How much frustration a ferromagnet on the Shastry–Sutherland lattice with the diagonals of its squares survives, J = (−1, −1, J₃)

Spins 1/2 sit on the infinite Shastry–Sutherland lattice with the diagonals of its squares. Its 2D cell has four sites (A1 to A4), and A3(0,−1) is A3 shifted by (0,−1) cells. Each cell's 14 bonds form three symmetry classes:
class 1, J₁ = −1: A1–A3, A1–A3(0,−1), A1–A4, A1–A4(−1,0), A2–A3, A2–A3(1,0), A2–A4, A2–A4(0,1) (making a connected net)
class 2, J₂ = −1: A1–A2(−1,0), A3–A4(0,1) (making dimers)
class 3, J₃ > 0: A1–A2, A1–A2(−1,−1), A3–A4, A3–A4(−1,1) (diagonals, making chains)
H = Σ J Sᵢ·Sⱼ counts each bond once, with ħ = 1. Bound J₃*, the largest J₃ at which the fully polarized state is a ground state.

Bounds are rounded outwards (lower ones down, upper ones up), and a tiny safety margin can shift even round values. Gaps and percentages come from the printed bounds.

Let p₁, p₂, p₃ average the singlet projector Π = 1/4 − S·S by class. A cell's energy exceeds the polarized state's by 8p₁ + 2p₂ − 4J₃p₃. Three spins obey aΠ₁₂ + bΠ₂₃ ≥ Π₁₃/(1/a + 1/b) for a, b > 0, like conductances in series. The path A1–A4–A2 spans a class-3 bond. Sharing each ferromagnetic coupling among that path's symmetry copies gives 1 to each of its two class-1 bonds. So J₃* ≥ 1/(2 × 1) = 1/2.

To test a magnon, tilt the spins by small angles proportional to u = −1, 1, 0, 0 on A1, A2, A3, A4, changing sign with each step along the first or second axis. A bond's Π is then proportional to (Δu)², and by class Σ(Δu)² is 8 × 1² = 8, 0 and 2 × 2² = 8. So J₃* ≤ 8/8 = 1.

Each of these optimized states lies below the polarized one for J₃ over its entry, by interval arithmetic.
state | J₃* ≤
two magnons over 3000 nearby relative positions, with Bloch phases (0°, 0°) per cell | 0.843
three magnons over 9000 nearby relative positions, with Bloch phases (0°, 0°) per cell | 0.858
four magnons over 12000 nearby relative positions, with Bloch phases (0°, 0°) per cell | 0.831

Spread the coefficients of 8p₁ + 2p₂ − 4J₃p₃ over a cluster to make an operator W, perhaps with added terms whose weights cancel over equivalent places. If W ≥ 0, then summing its symmetry copies shows that no state lies below the polarized one, so J₃* ≥ J₃. Here are six of 50 clusters tried with tuned weights, each the best trade-off of bound and simplicity in its size range, except III, picked as a weaker contrast:
I, a class-1 bond with four of its nine neighbours: A1, A3, A2, A4, A2(−1,0), A4(−1,1)
II, a class-1 bond with six of its nine neighbours: A1, A3, A2, A4, A2(−1,0), A1(0,1), A4(−1,1), A3(0,−1)
III, a class-2 bond with six of its ten neighbours and two further sites: A1, A2(−1,0), A3, A4(−1,0), A4(0,1), A3(−1,−1), A2, A1(−1,0), A1(0,1), A2(−1,−1)
IV, a class-1 bond with eight of its nine neighbours and one further site: A1, A3, A2, A4, A2(−1,0), A4(−1,0), A3(0,−1), A1(0,1), A4(−1,1), A2(−1,−1), A3(−1,0)
V, A1 with its seven neighbours and five further sites: A1, A2(−1,0), A4, A3(0,−1), A2(0,−1), A3, A4(−1,0), A2, A2(−1,−1), A1(1,0), A1(0,−1), A4(0,−1), A3(1,−1)
VI, a class-2 bond with its ten neighbours and two further sites: A1, A2(−1,0), A3, A4(−1,0), A4(0,1), A3(−1,−1), A2, A1(−1,0), A1(0,1), A2(−1,−1), A4, A3(−1,0), A3(0,−1), A4(−1,1)
The table has the best J₃ at which a search by Newton's method certified each, to 0.001, with the number of free weights in brackets.
cluster | sites | equal weights | tuned weights | added pair terms | added four-site terms | gap relative to 0.831 | seconds
I | 6 | 0.571 | 0.580 (7) | 0.593 (8) | 0.601 (15) | 28% | 0.4
II | 8 | 0.559 | 0.634 (12) | 0.637 (18) | 0.656 (80) | 21% | 1
III | 10 | 0.380 | 0.499 (3) | 0.499 (4) | 0.499 (6) | 40% | 1
IV | 11 | 0.651 | 0.661 (21) | 0.680 (44) | not run | 18% | 12
V | 13 | 0.616 | 0.684 (13) | 0.695 (29) | not run | 16% | 11
VI | 14 | 0.585 | 0.685 (7) | 0.698 (14) | not run | 16% | 10

At J₃ = 0.68, number the sites of V from 1 to 13 and share out these weights evenly:
Π, class 1, total 8: 1.41 over 1–3, 1–4; 1.1 over 1–6, 1–7; −0.02 over 2–6, 2–7; 1.06 over 3–5, 4–5; 1.13 over 3–8, 4–9; 0.96 over 3–10, 4–11; 0.76 over 5–12, 5–13; 0.92 over 6–8, 7–9; 0.68 over 10–13, 11–12
Π, class 2, total 2: 0.31 over 1–2; 0.81 over 3–4; 0.88 over 8–10, 9–11
Π, class 3, total −2.72: −0.83 over 1–8, 1–9; −0.71 over 3–6, 4–7; −0.64 over 3–13, 4–12; −0.54 over 5–10, 5–11
Interval Cholesky factorization proves W ≥ 0.011 outside the polarized multiplet, where it vanishes, so J₃* ≥ 0.68. The table's 0.684 comes from a separate certificate at that J₃, with the weights tuned to seven decimals.

The best lower bound is the table's entry for VI with added pair terms, whose certificate isn't printed. So 0.698 ≤ J₃* ≤ 0.831. Cluster VI closes 60% of the distance from 0.5 to 0.831. The softest single magnon found would put the threshold at 1.000, which the state of four magnons proves too high by at least 0.169.